Hydrogen in a spherical cavity with a harmonic potential and a Neumann wall: local-energy bounds

In atomic units, H = −½∇² − 1/r + 0.00125r² acts in the 3D continuum region r < 5, with ∂ψ/∂r = 0 at r = 5. Bound E, the lowest level with ℓ = 3, from both sides. Levels are counted within that sector.

Bounds are rounded outwards (lower ones down, upper ones up). Gaps come from the printed numbers.

Put r = 5x and write the radial function as r³ f(x). On 0 < x < 1,
  Hf = [−16x f″ − 128f′ − (160 − 25x³)f]/(800x).
The boundary condition is f′(1) = −3f(1). If f > 0 inside, E lies between the extremes of the local energy e = Hf/f (Barta). For e to stay finite, f needs f′(0) = −(5/4)f(0) (the cusp).

Degree 2 allows:
  f = 20 − 25x + 8x²,
  f′ = −25 + 16x,
  f″ = 16,
  800x·Hf = 1696x − 1280x² + 500x³ − 625x⁴ + 200x⁵,
  e = (1696 − 1280x + 500x² − 625x³ + 200x⁴)/(16000 − 20000x + 6400x²).
Expand both polynomials in x^j(1 − x)^(4 − j):
j | numerator | denominator | ratio
0 | 1696 | 16000 | 0.1060
1 | 5504 | 44000 | 0.1251
2 | 6836 | 42400 | 0.1612
3 | 3319 | 16800 | 0.1976
4 | 491 | 2400 | 0.2046
The denominators are positive, so f has no other zero and e is a weighted mean of the ratios. Rows 0 and 4 prove 0.1060 ≤ E ≤ 0.2046.

Degree 6 does better:
  f = 208 − 260x + 35x² + 72x³ − 20x⁴ − 12x⁵ + 5x⁶,
  f′ = −260 + 70x + 216x² − 80x³ − 60x⁴ + 30x⁵,
  f″ = 70 + 432x − 240x² − 240x³ + 150x⁴,
  800x·Hf = 31520x − 40160x² + 7760x³ + 8220x⁴ − 3445x⁵ + 1000x⁶ − 500x⁷ − 300x⁸ + 125x⁹,
  e = (6304 − 8032x + 1552x² + 1644x³ − 689x⁴ + 200x⁵ − 100x⁶ − 60x⁷ + 25x⁸)/(33280 − 41600x + 5600x² + 11520x³ − 3200x⁴ − 1920x⁵ + 800x⁶).
Expand both polynomials in x^j(1 − x)^(8 − j):
j | numerator | denominator | ratio
0 | 6304 | 33280 | 0.18942
1 | 42400 | 224640 | 0.18875
2 | 121840 | 646240 | 0.18854
3 | 195308 | 1035200 | 0.18867
4 | 190971 | 1012000 | 0.18871
5 | 116828 | 620160 | 0.18838
6 | 43926 | 233280 | 0.18830
7 | 9324 | 49280 | 0.18920
8 | 844 | 4480 | 0.18839
Rows 6 and 0, rounded outwards, prove 0.18829 ≤ E ≤ 0.18943.

The next level in the sector is Δ ≈ 0.955 higher. Polynomials fitted to flatten e about a numerical solution's energy, checked exactly, give:
degree | lower | upper | gap/Δ | seconds
4 | 0.1876 | 0.1905 | 0.0030 | 0.007
6 | 0.18855 | 0.18868 | 1.4e-4 | 0.01
8 | 0.1886144 | 0.1886164 | 2.1e-6 | 0.01
10 | 0.188615355 | 0.188615377 | 2.3e-8 | 0.02

At E ≈ 0.1886 the eigenfunction's series begins 1 − 1.25x + 0.171x² + 0.336x³ − 0.0774x⁴ − 0.0725x⁵, and f/208 begins 1 − 1.25x + 0.168x² + 0.346x³ − 0.0962x⁴ − 0.0577x⁵. The printed f of degree 6 has ⟨r⟩ ≈ 4.210, against 4.210 for the eigenfunction (both uncertified). Its bounds are 0.0012 Δ apart, while its mean energy agrees with E to 1e-8 Δ.

Local-energy bounds on the same level as the outer wall moves:
outer wall's r | lower | upper
3.5 | 0.49857 | 0.49858
4.5 | 0.25332 | 0.25333
5 | 0.18861 | 0.18862
6.5 | 0.09275 | 0.09276